Bounds from closed walks for the mass-imbalanced Hubbard model on the body-centred cubic lattice at n = 1

Spin-½ electrons move on an infinite three-dimensional lattice. The bond vectors, in the lattice basis, are (1,0,0), (0,1,0), (0,0,1), (1,1,1). Each site has eight bonds.

  H = Σ_bonds [−t↑ T↑_ij − t↓ T↓_ij] + Σ_sites U d_i,

with T↑_ij = c†_i↑ c_j↑ + h.c., T↓_ij = c†_i↓ c_j↓ + h.c., n_i = n_i↑ + n_i↓ and d_i = n_i↑ n_i↓. Here t↑ = 1, t↓ = 0.4 and U = 4. There is n = 1 electron per site, with any magnetization, and e is the ground-state energy per site. What do closed walks prove about e and ⟨d⟩?

Bounds are rounded outwards (lower ones down, upper ones up). Gaps come from the printed bounds, as does the percentage after “at least”, which is rounded down.

The Langer–Mattis bound. The lattice is bipartite, so averaging over particle–hole conjugation makes every ⟨n_iσ⟩ = ½. Then b_iσ = (2n_i,−σ − 1)c_iσ has {b, b†} = 1 and ⟨{c, b†}⟩ = 0, so c and b obey Pauli's principle as two orbitals would. Since d = (c†b + b†c)/4 + n_σ/2, H is quadratic in them apart from U/4 per site, and a level ε of the spin-up hopping matrix gives the block [[ε, 5/7], [5/7, 0]] for spin up and 0.4 times that for spin down, with U shared in the ratio of the hoppings. Filling the negative levels gives
  e ≥ 1 − avg √(0.49ε² + 1),
where avg is the mean over that matrix's spectrum. The Fermi sea of the mean hopping in a staggered magnetic field ±Δ has ⟨d_i⟩ = ¼ − m_i², m_i being its staggered shift of ⟨n_i↑⟩. With |U|m² ≥ 2Δm − Δ²/|U|,
  e ≤ 1 + Δ²/4 − avg √(0.49ε² + Δ²).

The band is ε = −2 cos k₁ − 2 cos k₂ − 2 cos k₃ − 2 cos(k₁ + k₂ + k₃). Let w count the walks of j steps to each site. Then Σw², averaged over the start, is M_2j = avg ε^2j.
  From the origin, by j:
    1: 1 on (−1,−1,−1), (−1,0,0), (0,−1,0), (0,0,−1), (0,0,1), (0,1,0), (1,0,0), (1,1,1). Σw² = 8.
    2: 8 on (0,0,0); 4 on 6 sites; 2 on 12 sites; 1 on 8 sites. Σw² = 216.
    3: 27 on 8 sites; 9 on 24 sites; 3 on 24 sites; 1 on 8 sites. Σw² = 8000.
    4: 216 on (0,0,0); 144 on 6 sites; 96 on 12 sites; 64 on 8 sites; 36 on 6 sites; 24 on 24 sites; 16 on 24 sites; 6 on 12 sites; 4 on 24 sites; 1 on 8 sites. Σw² = 343000.
    5: 1000 on 8 sites; 500 on 24 sites; 250 on 24 sites; 125 on 8 sites; 100 on 24 sites; 50 on 48 sites; 25 on 24 sites; 10 on 24 sites; 5 on 24 sites; 1 on 8 sites. Σw² = 16003008.
    6: 8000 on (0,0,0); 6000 on 6 sites; 4500 on 12 sites; 3375 on 8 sites; 2400 on 6 sites; 1800 on 24 sites; 1350 on 24 sites; 720 on 12 sites; 540 on 24 sites; 400 on 6 sites; 300 on 24 sites; 225 on 24 sites; 216 on 8 sites; 120 on 24 sites; 90 on 48 sites; 36 on 24 sites; 20 on 12 sites; 15 on 24 sites; 6 on 24 sites; 1 on 8 sites. Σw² = 788889024.
So M_2 = 8, M_4 = 216, M_6 = 8000, M_8 = 343000, M_10 = 16003008 and M_12 = 788889024.

In x = ε², the square root has negative even derivatives and positive odd ones. So Gauss's quadrature overestimates its mean, and Radau's, with an extra node at x = 0, underestimates it.
  One Gauss node, at M_2: e ≥ 1 − √(0.49 × 8 + 1) ≥ −1.2182.
  One Radau node, at M_4/M_2 = 27 with weight M_2²/M_4 = 8/27, and Δ = 1.7: 1 + 0.7225 − (19/27) × 1.7 − (8/27)√(0.49 × 27 + 2.89) gives e ≤ −0.6634.
More nodes are zeros of the orthogonal polynomials P_(j+1) = εP_j − a_j P_(j−1), with a_j = 8, 19, 271/19, 89161/5149, ≈15.008, ≈16.834. Numbers marked ≈ are rounded from exact fractions, which the later steps use. An equation with ≈ has rounded coefficients, and the nodes solve the exact one. Each sum is of weight × square root, and its bound is certified from unrounded values.
  Gauss, to M_6: 19x² − 784x + 2168 = 0 at 2.98061 and 38.28255; 0.85782 × 1.56860 + 0.14218 × 4.44505 ≈ 1.97757, so e ≥ −0.9776.
  Radau, to M_8, Δ = 1.6: 271x² − 15875x + 157625 = 0 at 12.66912 and 45.91021; 0.56565 × 1.60000 + 0.35922 × 2.96106 + 0.07513 × 5.00560 ≈ 2.34478, so e ≤ −0.7047.
  Gauss, to M_10: x³ − 73.588x² + 1200.9x − 1712.5 ≈ 0 at 1.57469, 21.55197 and 50.46094; 0.74485 × 1.33101 + 0.20921 × 3.40007 + 0.04594 × 5.07207 ≈ 1.93574, so e ≥ −0.9358.
  Radau, to M_12, Δ = 1.5: x³ − 90.422x² + 2187.1x − 11504 ≈ 0 at 7.26891, 29.49501 and 53.65806; 0.48145 × 1.50000 + 0.36027 × 2.41076 + 0.12878 × 4.08688 + 0.02950 × 5.34251 ≈ 2.27461, so e ≤ −0.7121.
Walks of 16 steps give −0.9247 ≤ e ≤ −0.7137, and of 24 steps give −0.9200 ≤ e ≤ −0.7142, and of 32 steps give −0.9194 ≤ e ≤ −0.7143, in 0.1 s. By Radau's rule the lower formula is at most −0.9191.

Anderson's bound instead spreads one cell of H − μN over equivalent terms of an operator h on the sites 000 001 011 101 111 112, numbered from 1, and takes its lowest level over all particle numbers. Sites are named by position, so 100 is the site at (1,0,0). The best weights, at μ = 2, round to
  h = −1.6(T↓_12 + T↓_15 + T↓_23 + T↓_24 + T↓_26 + T↓_35 + T↓_45 + T↓_56)/8 − 4(T↑_12 + T↑_15 + T↑_23 + T↑_24 + T↑_26 + T↑_35 + T↑_45 + T↑_56)/8 + 4(d_2 + d_5)/2 − 2(n_2 + n_5)/2.
With 0, 1, 2, … electrons the lowest levels are about 0.00, −2.00, −3.00, −3.402, −3.402, −3.402, −3.402, −3.402, −3.402, −3.402, −3.00, −2.00, 0.00. The proved minimum gives e ≥ −3.4016 + 2 = −1.4016.
Below, U varies, and the best bounds' gap is relative to |upper bound|.
U | Langer–Mattis | cluster | upper bound | gap
1 | −1.2660 | −1.8053 | −1.1889 | 6.5%
2 | −1.1216 | −1.6531 | −0.9932 | 13%
4 | −0.9194 | −1.4016 | −0.7143 | 29%
8 | −0.6698 | −1.0459 | −0.4366 | 53%
16 | −0.4218 | −0.6517 | −0.2368 | 78%
The cluster is better in no row. At large U the two formulas tend to −7.84/|U| and −3.92/|U|.

At U = 4, a Hartree–Fock state in a doubled cell (local spins up to 0.39, hardly any net spin, densities that differ by up to 0.14 on equivalent sites) improves the upper bound to −0.7371, so at least 11% of the gap between the two 32-step bounds lies on the upper side. Thus −0.9194 ≤ e ≤ −0.7371. The lower bound comes from walks of 32 steps, by a separate certificate that is not shown. Since e is concave in U with slope ⟨d⟩, the chord to U = 16 gives ⟨d⟩ ≥ (−0.4218 + 0.7371)/12 ≥ 0.026, and that to U = 1 gives ⟨d⟩ ≤ (−0.7371 + 1.2660)/3 ≤ 0.177. Uncertified, the lower formula's slope is 0.083, and the best trial state has 0.100.